An electron outside a charged metal sphere

The sphere has radius a = 15 and charge 2, and the electron has ℓ = 4. At height z, with the centrifugal term included, v = 0.25/z − 0.25/(z + 30) − 17.5/(z + 15)² + 2/(z + 15). In atomic units H = −½ d²/dz² + V on the continuum z > 0, with a hard wall at 0 and V = −v. Enclose E, the lowest level.

Bounds are rounded outwards (lower ones down, upper ones up). Gaps and percentages come from the printed numbers.

Near 0, v ≈ 0.25/z + 17/360, and far out v ≈ 2/(z + 15) − 10/(z + 15)² + 1687.5/(z + 15)⁴.

The positive function ψ = z (z + 75)^(11.25) exp(−0.4z) has
  Hψ/ψ = V − 0.08 + 0.25/z + 4.65/(z + 75) − 57.65625/(z + 75)².
Interval arithmetic shows that this exceeds −0.0803 everywhere, so by Barta's theorem E does too.
Some values, each from the unrounded v:
z | z·v | V | Hψ/ψ
0.2 | 0.260 | −1.30 | −0.0759
0.6 | 0.279 | −0.465 | −0.0767
1 | 0.299 | −0.299 | −0.0774
3 | 0.399 | −0.133 | −0.0794
4 | 0.448 | −0.112 | −0.0798
6 | 0.542 | −0.0903 | −0.0800
8 | 0.628 | −0.0785 | −0.0796
10 | 0.708 | −0.0708 | −0.0790
30 | 1.20 | −0.0400 | −0.0726

Temple's E ≥ ⟨H⟩ − variance/(ρ − ⟨H⟩) needs a floor ρ under all but one level. Counting nodes in a staircase below V gives ρ = −0.0472. The trial φ = z (1 − 0.04z)exp(−0.21z) has Hφ = z (−0.02885 + 0.000882z)exp(−0.21z) + (V + 0.25/z)φ, so ⟨H⟩ ≈ 0.034703 − 0.114048 = −0.079345, the first term being kinetic, with variance 1.01e-6. Subtracting 1.01e-6/0.0321 gives E ≥ −0.07938.

Lehmann's and Ritz's bounds from z (1 + (α − 0.25)z)exp(−αz), with a geometric sequence of α chosen afresh in each row. The moments (uncertified) are Ritz's, and the variance is that of the mixture with the highest Temple bound. Gaps are relative to the binding at the best upper bound.
functions | first α | ratio | ⟨z⟩ | ⟨v⟩ | variance | lower | upper | gap/binding | seconds, given the α
1 | 0.21 | – | 5.58 | 0.114 | 1.0e-6 | −0.079377 | −0.079344 | 4.2e-4 | 0.01
2 | 0.33 | 1.3 | 5.64 | 0.113 | 1.5e-8 | −0.07936722 | −0.07936676 | 5.8e-6 | 0.02
3 | 0.24 | 1.3 | 5.64 | 0.113 | 6.2e-9 | −0.079366971 | −0.079366935 | 4.5e-7 | 0.02

So −0.079366971 ≤ E ≤ −0.079366935. Half of the variance comes from z < 22 with one function, and from z < 20 with 3. Relative to the binding energy, the earlier lower bound falls short of the best upper one by 1.2% (Barta). The state is bound by about 2160 meV, 0.30 nm above the wall on average.

Varying a:
a | lower | upper
5.25 | −0.085286 | −0.085285
10.5 | −0.085263 | −0.085262
15 | −0.079367 | −0.079366
21 | −0.071938 | −0.071937
42 | −0.056716 | −0.056715